²¹Ne in Elliott's model with Majorana exchange and pairing: Casimir bounds

²¹Ne is modelled as two protons and three neutrons in the sd shell, a finite basis of six oscillator orbitals, outside ¹⁶O. In MeV,
H = −0.05 Q·Q − 0.2 M − 0.4 P,
where Q = Σ √(16π/5) r²Y₂ is Elliott's quadrupole operator within the shell (oscillator length 1), M sums the exchange of positions over all pairs, and P is isovector pairing, which has the eigenvalue 6 on one fully coherent L = S = 0 pair. Bound the ground-state energy E.

Bounds are rounded outwards (lower ones down, upper ones up). Gaps come from the printed numbers.

E is at least the sum of the terms' separate minima, which group theory bounds. Q·Q = 4C − 3L(L + 1) ≤ 4C, with the SU(3) Casimir C = λ² + μ² + λμ + 3λ + 3μ. The orbital symmetry is a Young diagram of 5 boxes, with at most four columns (for the four spin–isospin states). Its greatest C comes from giving its rows to orbitals (n_z, n_x, n_y) in an extreme order, with λ = Σ(n_z − n_x) and μ = Σ(n_x − n_y). For [4 1],
4·(2,0,0) + (1,1,0) = (9, 1, 0), so (λ, μ) = (8, 1) and C = 100.
M is fixed by the diagram, as pairs in a row minus pairs in a column: 6 − 1 = 5.
The six diagrams are:
diagram | quanta | (λ, μ) | C | M | −0.2 C − 0.2 M
[4 1] | (9, 1, 0) | (8, 1) | 100 | 5 | −21
[3 2] | 3·(2,0,0) + 2·(1,1,0) = (8, 2, 0) | (6, 2) | 76 | 2 | −15.6
[3 1 1] | 3·(2,0,0) + (1,1,0) + (1,0,1) = (8, 1, 1) | (7, 0) | 70 | 0 | −14
[2 2 1] | 2·(2,0,0) + 2·(1,1,0) + (1,0,1) = (7, 2, 1) | (5, 1) | 49 | −2 | −9.4
[2 1 1 1] | 2·(2,0,0) + (1,1,0) + (1,0,1) + (0,2,0) = (6, 3, 1) | (3, 2) | 34 | −5 | −5.8
[1 1 1 1 1] | (2,0,0) + (1,1,0) + (1,0,1) + (0,2,0) + (0,1,1) = (4, 4, 2) | (0, 2) | 10 | −10 | 0

The SO(5) quasi-spin Casimir gives P = (5 − v)(25 − v)/8 + [t(t + 1) − T(T + 1)]/2, when v nucleons of isospin t are unpaired. For T ≥ 1/2, its greatest values are 12 at (v, t, T) = (1, 1/2, 1/2), 21/2 at (1, 1/2, 3/2), 8 at (1, 1/2, 5/2), 7 at (3, 3/2, 1/2) and 11/2 at (3, 1/2, 1/2). Together, E ≥ −21 − 0.4·12 = −25.8 MeV.

The density-matrix conditions DQG (⟨O†O⟩ ≥ 0 for O quadratic in the nucleon operators) and T1, T2 (⟨O†O + OO†⟩ ≥ 0 for cubic O), averaged over isospin with ⟨T²⟩ ≥ 3/4, treat the terms together. The caps Q·Q ≤ 400, M ≤ 5 and P ≤ 12 can be added to them. Gaps to the best upper bound are shares of the quadrupole energy's cap, 20 MeV, and the relaxations' means are uncertified.
method | bound | gap | ⟨Q·Q⟩ | ⟨M⟩ | ⟨P⟩ | time
separate minima | ≥ −25.80 | 16% | – | – | – | –
DQG | ≥ −28.52 | 30% | 425.65 | 6.44 | 14.85 | 80 ms
DQG, caps | ≥ −25.79 | 16% | 399.61 | 5.00 | 12.00 | 90 ms
DQG, T1, T2 | ≥ −26.09 | 18% | 415.01 | 5.92 | 10.38 | 0.8 s
DQG, T1, T2, caps | ≥ −25.40 | 14% | 392.13 | 5.00 | 11.96 | 0.9 s
Hartree–Fock | ≤ −19.58 | – | 347.88 | 4.99 | 2.99 | 0.1 s
diagonalization | ≤ −22.52 | – | 391.80 | 4.96 | 4.86 | 40 ms

The DQG optimum exceeds Q·Q's cap by 25.65, M's cap by 1.44 and P's cap by 2.85. Adding one cap alone raises its bound to −27.40 for Q·Q, −26.50 for M and −27.89 for P. With T1 and T2, the optimum exceeds Q·Q's cap by 15.01 and M's cap by 0.92. In the best trial state, the terms fall short of their caps by 0.05·(400 − 391.80) ≈ 0.41 MeV (Q·Q), 0.2·(5 − 4.96) ≈ 0.01 MeV (M) and 0.4·(12 − 4.86) ≈ 2.86 MeV (P). In all, −25.40 ≤ E ≤ −22.52 MeV, with the lower bound from the row for DQG, T1, T2 and caps, whose own certificate isn't printed. Any other diagram raises the separate minima by at least 5.4, and E is at most 3.28 above them, so the ground state has weight at least 1 − 3.28/5.4 ≥ 0.39 in [4 1].